The 5gσ level of NH⁷⁺ at R = 2 bohr

An electron in ℝ³ has H = −½Δ − 7/r_A − 1/r_B in atomic units, with A and B fixed 2 apart. In ξ = (r_A+r_B)/2 and η = (r_B−r_A)/2, 5gσ has axial angular momentum m = 0, no node in ξ and 4 nodes in η. We enclose the 5gσ eigenvalue E.

Bounds are rounded outwards (lower ones down, upper ones up). Gaps and percentages come from the printed numbers, unless stated otherwise.

At R = 0 the level is the 5g state of charge 8, at −32/25. 1sσ, 2pσ, 3dσ, 4fσ and 5gσ never cross, so at large R they end at −49/2 (n = 1 on A), −49/8 (n = 2 on A), −49/18 (n = 3 on A), −49/32 (n = 4 on A) and −49/50 (n = 5 on A), 5gσ with parabolic numbers n₁ = 0, n₂ = 4. The united-atom series −32/25 − (128/12375)R² estimates −1.3214, without proof.

With E = −(1/2)p², 2r_Ar_B(H−E) splits into
X = −∂(ξ²−1)∂ + p²(ξ²−1) − 16ξ on ξ > 1 and Y = −∂(1−η²)∂ + p²(1−η²) − 12η on |η| < 1.
Let α be X's lowest eigenvalue, and β Y's fifth. Both grow with p, and they cancel at the p of 5gσ. So any p and λ with α ≥ λ ≥ −β prove E ≥ −(1/2)p², and the reverse inequalities prove the reverse.

For a lower bound take p = 1.64 and λ = −22.1, and put ν = 16/2p = 200/41 and x = 3.28(ξ−1). Expand in Laguerre functions, f = e^(−x/2) Σ cₖLₖ(x). X is the diagonal 6.56(k+1/2) − ν(ν−1) − 16, plus D†D with D = x d/dx + x/2 − 159/41. D†D is a sum of squares that link neighbouring k. Dropping the squares that reach k ≥ 4 can only lower X + 22.1. It leaves a diagonal tail ≥ 16.7 and this form, exact in the proof and rounded here:
−9.537c₀² − 2.977c₁² + 3.583c₂² + 10.14c₃² + (3.878c₀ + c₁)² + (2.878c₁ + 2c₂)² + (1.878c₂ + 3c₃)².
Gaussian elimination, here and below on the exact form, gives the pivots 5.50 (c₀), 3.57 (c₁), 1.84 (c₂), 1.85 (c₃). Each negative one counts an eigenvalue under λ, and with no negative pivot, α ≥ −22.1.

On series Σ (2l+1)uₗPₗ(η) of Legendre polynomials, Y − 22.1 has the form Σ [(2l+1)(l²+l−34.1)uₗ² + 12(l+1)(uₗ−uₗ₊₁)² + 2.6896(l+1)(l+2)(uₗ−uₗ₊₂)²/(2l+3)]. Dropping the squares that reach l ≥ 8 leaves a tail ≥ 37.9 and this symmetric 8×8 band matrix:
l | diagonal | to l+1 | to l+2 | pivot
0 | −20.31 | −12 | −1.793 | −20.3
1 | −57.07 | −24 | −3.228 | −50.0
2 | −74.10 | −36 | −4.611 | −63.4
3 | −61.50 | −48 | −5.977 | −42.5
4 | −6.954 | −60 | −7.335 | 42.1
5 | 101.6 | −72 | −8.689 | 34.1
6 | 266.0 | −84 | – | 70.8
7 | 421.2 | – | – | 264
With 4 negative pivots, β ≥ 22.1 and E ≥ −(1/2)(1.64)² ≥ −1.345.

For an upper bound keep every square, but set the coefficients with k ≥ 4 or l ≥ 8 to zero, which can only raise α and β. At p = 1.63, λ = −22.25 and ν = 800/163, X + 22.25 gives
−9.670c₀² − 3.150c₁² + 3.370c₂² + 9.890c₃² + (3.908c₀ + c₁)² + (2.908c₁ + 2c₂)² + (1.908c₂ + 3c₃)² + (0.9080c₃)²,
which is about −2.0 at (c₀, c₁, c₂, c₃) = (−7, 10, −6, 2), so α < −22.25. Y − 22.25 gives Σ [(2l+1)(l²+l−34.25)uₗ² + 12(l+1)(uₗ−uₗ₊₁)² + 2.6569(l+1)(l+2)(uₗ−uₗ₊₂)²/(2l+3)]:
l | diagonal | to l+1 | to l+2 | pivot
0 | −20.48 | −12 | −1.771 | −20.5
1 | −57.56 | −24 | −3.188 | −50.5
2 | −74.92 | −36 | −4.555 | −64.3
3 | −62.66 | −48 | −5.904 | −43.9
4 | −8.449 | −60 | −7.246 | 39.1
5 | 99.74 | −72 | −8.584 | 26.4
6 | 273.9 | −84 | – | 17.9
7 | 526.1 | – | – | −161
With 5 negative pivots, β < 22.25 and E < −1.328.

Keeping N Laguerre and L Legendre terms, and tuning p, gives these bounds on E. The spreads are the distances between the two bounds on α, and on β, at the true p.
N | L | α spread | β spread | lower | upper | gap/(−E) | time
0 | 0 | – | – | −10.8 | none | – | 6 ms
2 | 6 | 6 | 2 | −1.68 | −1.08 | 45% | 8 ms
3 | 8 | 0.8 | 0.03 | −1.363 | −1.307 | 4.2% | 8 ms
4 | 8 | 0.01 | 0.03 | −1.3339 | −1.3305 | 0.26% | 6 ms
5 | 10 | 2×10⁻⁶ | 4×10⁻⁵ | −1.3312167 | −1.3312136 | 0.00023% | 7 ms
5 | 12 | 2×10⁻⁶ | 1×10⁻⁸ | −1.33121393 | −1.33121377 | 1.2×10⁻⁵% | 9 ms
6 | 12 | 3×10⁻⁸ | 1×10⁻⁸ | −1.3312138535 | −1.3312138509 | 2.0×10⁻⁷% | 7 ms
The first row, with no squares, solves 2p + 8/p − 64/p² = 8. With long cuts but one whole group of squares omitted, the bound is −4.20 without 12(1−η) (216% too low), −2.14 without D†D (61% too low) and −1.44 without p²(1−η²) (8.2% too low). The estimate −1.3214 was 0.74% too high.

Uncertified, the eigenfunctions of X and Y for 5gσ have ⟨ξ⟩ = 2.647, ⟨ξ²⟩ = 7.765, ⟨η⟩ = −0.159 and ⟨η²⟩ = 0.520. So ⟨1/r_A⟩ = (2.647 − 0.159)/(7.765 − 0.520) = 0.343, ⟨1/r_B⟩ = (2.647 + 0.159)/(7.765 − 0.520) = 0.387. Their unrounded values give ⟨−½Δ⟩ = 1.46 and, by the virial theorem, dE/dR = −0.064.

Changing the number of ξ nodes from 0, cuts that reach a gap of 0.01% before rounding give:
level | ξ, η nodes | p | N | L | E
5gσ | 0, 4 | 1.6 | 5 | 9 | [−1.3314, −1.3312]
6gσ | 1, 4 | 1.4 | 6 | 9 | [−0.91947, −0.91942]
7gσ | 2, 4 | 1.2 | 8 | 9 | [−0.67264, −0.67262]
8gσ | 3, 4 | 1.0 | 12 | 9 | [−0.51325, −0.51323]
9gσ | 4, 4 | 0.90 | 18 | 9 | [−0.40443, −0.40442]
Written as −64/(2(n−δ)²), their midpoints have the quantum defects δ ≈ 0.097, 0.101, 0.103, 0.104 and 0.105.